Free energy of the three-species Widom–Rowlinson gas on the pyrochlore lattice

The infinite pyrochlore lattice has sites A, B, C and D in each cell (x,y,z). The bonds are A–B, A–B(−1,0,0), A–C, A–C(0,−1,0), A–D, A–D(0,0,−1), B–C, B–C(1,−1,0), B–D, B–D(1,0,−1), C–D, C–D(0,1,−1) and their translates, where a bare letter means cell 0. Each site is empty (0, with n = 0) or holds a particle a, b or c (n = 1). cᵢⱼ is 1 for two particles of different species and otherwise 0. The Boltzmann weight has a factor (1 − cᵢⱼ) for each bond and (1/3)^nᵢ for each site. Z sums these weights on a box of N sites with free boundaries. Bound p = lim (ln Z)/N, which is −βf per site.

Bounds are rounded outwards (lower ones down, upper ones up), and the gaps between them come from the printed numbers.

Give the states 0, a, b, c independent probabilities (1, 0, 0, 0) on A, B and C; (1/2, 1/6, 1/6, 1/6) on D, which breaks no exclusion. By Gibbs–Bogoliubov, p is at least any state's entropy plus its mean log weight, here 0.3106 + (1/8) ln(1/3), so p ≥ 0.1732.

Order the sites by z, then y, then x, then letter, and write the weight as a product of one factor W per site, which depends on that site and on a few earlier ones, its shield. Summing over the last site turns its W into a number R(shield), and so on backwards, so each site multiplies Z by between min R and max R. Moving a positive factor from some sites in one W to their translates in another leaves p unchanged, and can make R more even. Each site is numbered 0, and its shield 1, 2, … is the first k of its list.
A: B(−1,0,0), C(0,−1,0), D(0,0,−1), D(0,1,−1), C(1,−1,0), D(1,0,−1), D(1,1,−1), D(−1,0,0)
B: A, C(1,−1,0), D(1,0,−1), D(0,1,−1), D(1,1,−1), C(2,−1,0), D(2,0,−1), D(1,−1,0)
C: B, A, D(0,1,−1), D(0,2,−1), D(−1,2,−1), D(1,1,−1), C(−1,0,0), D(−1,1,−1)
D: C, B, A, D(−1,0,0), D(1,−1,0), D(0,−1,0), D(1,1,−1), D(2,−1,0)
Shield states are listed up to permuting the species. States that break an exclusion within the shield cannot occur, and are left out.

With nothing moved, only the sites that interact with site 0 matter.
A: With the exclusion already obeyed on 1–2, 1–3 and 2–3, W = (1 − c₀₁)(1 − c₀₂)(1 − c₀₃) · (1/3)^n₀, so R(000) = 1 + 3×1/3 = 2, and otherwise R = 4/3.
B: With the exclusion already obeyed on 2–3, W = (1 − c₀₁)(1 − c₀₂)(1 − c₀₃) · (1/3)^n₀, so R(000) = 1 + 3×1/3 = 2, R(a0b) = R(ab0) = R(abb) = 1, and otherwise R = 4/3.
C: With the exclusion already obeyed on 1–2, W = (1 − c₀₁)(1 − c₀₂)(1 − c₀₃) · (1/3)^n₀, so R(000) = 1 + 3×1/3 = 2, R(0ab) = R(a0b) = R(aab) = 1, and otherwise R = 4/3.
D: With the exclusion already obeyed on 1–2, 1–3 and 2–3, W = (1 − c₀₁)(1 − c₀₂)(1 − c₀₃) · (1/3)^n₀, so R(000) = 1 + 3×1/3 = 2, and otherwise R = 4/3.
Hence 4/3 × 1 × 1 × 4/3 ≤ e^(4p) ≤ 2 × 2 × 2 × 2, and 0.143 ≤ p ≤ 0.694.

At k = 3, move factors from 1 of A to 0 of B; 3 of B to 0 of D; 2 of C to 0 of A; 1 of C to 0 of B; 3 of C to 0 of D; 2 of D to 0 of B and 1,2 of C to 0,1 of B.
A: With the exclusion already obeyed on 1–2, 1–3 and 2–3, W = (1 − c₀₁)(1 − c₀₂)(1 − c₀₃) · (1/3)^n₀ · (4/3)^(−n₀ + n₁), so R(000) = 1 + 3×1/4 = 7/4, R(00a) = R(0a0) = R(0aa) = 1 + 1/4 = 5/4, and otherwise R = 5/3.
B: With the exclusion already obeyed on 2–3, W = (1 − c₀₁)(1 − c₀₂)(1 − c₀₃) · (1/3)^n₀ · (3/4)^(3n₀ − n₀n₁) · (6/5)^n₃, so R(000) = 91/64, R(00a) = R(0aa) = 219/160, R(0a0) = 73/64, R(a00) = R(aa0) = 19/16, R(a0a) = R(aaa) = 6/5 + 9/40 = 57/40, R(a0b) = R(abb) = 6/5, R(ab0) = 1.
C: With the exclusion already obeyed on 1–2, W = (1 − c₀₁)(1 − c₀₂)(1 − c₀₃) · (1/3)^n₀ · (4/3)^(n₁ − n₁n₂ + n₂ + n₃), so R(000) = 1 + 3×1/3 = 2, R(0aa) = R(a0a) = R(aaa) = 16/9 + 16/27 = 64/27, and otherwise R = 16/9.
D: With the exclusion already obeyed on 1–2, 1–3 and 2–3, W = (1 − c₀₁)(1 − c₀₂)(1 − c₀₃) · (1/3)^n₀ · (5/6)^n₀ · (3/4)^(n₀ − n₂), so R(000) = 1 + 3×5/24 = 13/8, R(00a) = R(a00) = R(a0a) = 1 + 5/24 = 29/24, and otherwise R = 29/18.
Hence 5/4 × 1 × 16/9 × 29/24 ≤ e^(4p) ≤ 7/4 × 57/40 × 64/27 × 13/8, and 0.246 ≤ p ≤ 0.566.

Next, arbitrary moved factors are optimized for each side separately, the lower one by a local search. The upper bound is then the Markov entropy decomposition, which replaces the entropy per site by that of a site given its shield. Gaps are relative to Δ ≈ 0.415, the midpoint of the best bounds.
k | shield states | p ≥ | p ≤ | gap/Δ | time
3 | 38 | 0.407 | 0.442 | 8.4% | 0.2 s
4 | 116 | 0.408 | 0.432 | 5.8% | 0.4 s
5 | 396 | 0.409 | 0.430 | 5.1% | 0.6 s
6 | 1,364 | 0.4110 | 0.4182 | 1.7% | 2 s
7 | 4,556 | 0.4121 | 0.4172 | 1.2% | 6 s
8 | 13,228 | 0.4131 | 0.4163 | 0.77% | 21 s

The Bethe approximation, 0.4149, is not excluded by the bounds. At k = 5, the upper bound is 0.694 with nothing moved, 0.543 with one-site factors, 0.433 with pairs and 0.430 with triples, as with all factors.

The local distribution that attains the k = 8 upper bound has, uncertified, ⟨nᵢ⟩ = 0.241, against 0.125 in the product state. With the weight (1/3)^(nᵢ) changed to w^(nᵢ), w = 5/18 gives p ≤ 0.3740 and w = 2/5 gives p ≤ 0.4622. As p is convex in ln w, with slope ⟨nᵢ⟩, chords to p ≥ 0.4131 prove 0.214 ≤ ⟨nᵢ⟩ ≤ 0.270, averaged over sites. For the entropy s = p − ⟨nᵢ⟩ ln(1/3) that means 0.648 ≤ s ≤ 0.713, out of ln 4 = 1.386.